Temple and Schur bounds for Mn₄ as an open chain of 4

Sites 1, 2, 4 are Mn³⁺ (s = 2); site 3 is Mn⁴⁺ (s = 3/2). H = Σ J Sᵢ·Sⱼ over 3 bonds (model values, cm⁻¹):
J = 35 on 2–3
J = 30 on 3–4
J = 14 on 1–2
Bound E(S), the lowest energy of total spin S, and find the ground state's spin.

Bounds are rounded outwards (lower ones down, upper ones up), and the squared elements w and the terms of Schur's sum are rounded up. Errors and differences come from the printed numbers.

With S(…) summing spins, H is H₀ = 30 S(2,4)·S₃ plus V = 14 S₁·S₂ + 5 S₂·S₃. If S(2,4) and S(2,3,4) have spins a and b, H₀ has Kambe's levels ε = −15 a(a+1) + 15 b(b+1) − 56.25. Piece by piece,
  5 S₂·S(1,3) ≥ −5×2×(7/2 + 1) = −45
  9 S₁·S₂ ≥ −9×2×(2 + 1) = −54
Pairs in several pieces get their full J: 9 + 5 = 14 on 1–2. So V ≥ −45 − 54 = −99.

By Weyl, a sector's nth level is at least its nth ε − 99; ρ is this bound for n = 2. Its first Kambe state has ⟨H⟩ = η ≥ E, where each bond of V adds J × projection factors × the dot product of the groups it joins. V's squared elements w to other states follow from 6j symbols, and only nonzero ones are listed. Temple gives E ≥ η − Σw/(ρ − η) if η < ρ. The Schur complement gives E ≥ L if L < ρ and Σ w/(ε − 99 − L) ≤ η − L.

S = 1/2, 8 multiplets: (a, b) = (4, 5/2) at ε = −225, (3, 3/2) at −180, (3, 5/2) at −105, (2, 3/2) at −90, …
  η = −225 + 14×(5/7)×(−7) + 5×(1/2)×(−15/2) = −313.75, and ρ = −279.
  To (3, 3/2) at −180: w = 14²×18/35 = 100.8
  To (3, 5/2) at −105: w = (4×14 − 5×5)²×27/560 < 46.34
  Temple: E ≥ −313.75 − 147.14/34.75 ≥ −317.99.
  Schur: L = −316.83 works, as 100.8/37.83 + 46.34/112.83 ≤ 2.665 + 0.411 = 3.076 ≤ 3.08.

S = 3/2, 13 multiplets: (a, b) = (4, 5/2) at ε = −225, (3, 3/2) at −180, (2, 1/2) at −135, (4, 7/2) at −120, …
  η = −225 + 14×(5/7)×(−11/2) + 5×(1/2)×(−15/2) = −298.75, and ρ = −279.
  To (3, 3/2) at −180: w = 14²×9/5 = 352.8
  To (4, 7/2) at −120: w = 14²×45/98 = 90
  To (3, 5/2) at −105: w = (22×14 − 35×5)²×27/27440 < 17.41
  To (3, 7/2) at 0: w = 14²×3/686 < 0.8572
  Temple: E ≥ −298.75 − 461.0672/19.75 ≥ −322.10.
  Schur: L = −310.95 works, as 352.8/31.95 + 90/91.95 + 17.41/106.95 + 0.8572/211.95 ≤ 11.043 + 0.979 + 0.163 + 0.005 = 12.19 ≤ 12.2.

S = 5/2, 15 multiplets: (a, b) = (4, 5/2) at ε = −225, (3, 3/2) at −180, (2, 1/2) at −135, (4, 7/2) at −120, …
  η = −225 + 14×(5/7)×(−3) + 5×(1/2)×(−15/2) = −273.75, and ρ = −279.
  To (3, 3/2) at −180: w = 14²×108/35 = 604.8
  To (4, 7/2) at −120: w = 14²×405/392 = 202.5
  To (3, 5/2) at −105: w = (12×14 − 35×5)²×27/27440 < 0.048215
  To (3, 7/2) at 0: w = 14²×27/2744 < 1.9286
  Temple fails, as η ≥ ρ.
  Schur: L = −302.23 works, as 604.8/23.23 + 202.5/83.23 + 0.048215/98.23 + 1.9286/203.23 ≤ 26.0353 + 2.4331 + 0.0005 + 0.0095 = 28.4784 ≤ 28.48.

S = 7/2, 14 multiplets: (a, b) = (4, 5/2) at ε = −225, (3, 3/2) at −180, (4, 7/2) at −120, (3, 5/2) at −105, …
  η = −225 + 14×(5/7)×(1/2) + 5×(1/2)×(−15/2) = −238.75, and ρ = −279.
  To (3, 3/2) at −180: w = 14²×108/35 = 604.8
  To (4, 7/2) at −120: w = 14²×1125/784 = 281.25
  To (3, 5/2) at −105: w = (2×14 + 35×5)²×27/27440 < 40.55
  To (3, 7/2) at 0: w = 14²×75/5488 < 2.679
  Temple fails, as η ≥ ρ.
  Schur: L = −291.5 works, as 604.8/12.5 + 281.25/72.5 + 40.55/87.5 + 2.679/192.5 ≤ 48.384 + 3.88 + 0.464 + 0.014 = 52.742 ≤ 52.75.

Diagonalization certifies −315.44861 ≤ E(1/2) ≤ −315.44860. Errors from that upper end, relative to η − E ≈ −313.75 + 315.4486 = 1.6986, with Schur and Ritz keeping the lowest Kambe states exactly:
  Weyl: ≥ −324 (503%)
  Temple: ≥ −317.99 (150%)
  1 state: ≥ −316.83 (81%), ≤ −313.75 (100%)
  2 states: ≥ −315.533 (5.0%), ≤ −315.19 (15%)
  3 states: ≥ −315.469 (1.2%), ≤ −315.410 (2.3%)
  5 states: ≥ −315.44864 (<0.01%), ≤ −315.44850 (<0.01%)
Second-order perturbation theory, −313.75 − 100.8/45 − 46.34/120 ≈ −316.38, is too low by 55% of η − E.

For other spins Weyl gives E(9/2) ≥ −324 from (4, 5/2), E(11/2) ≥ −219 from (4, 7/2), E(13/2) ≥ −84 from (4, 9/2), and no less for the rest. Schur improves that to E(9/2) ≥ −228.42. So S = 1/2 is lowest, by between −310.95 + 315.4486 = 4.4986 and −298.75 + 315.44861 = 16.69861 cm⁻¹.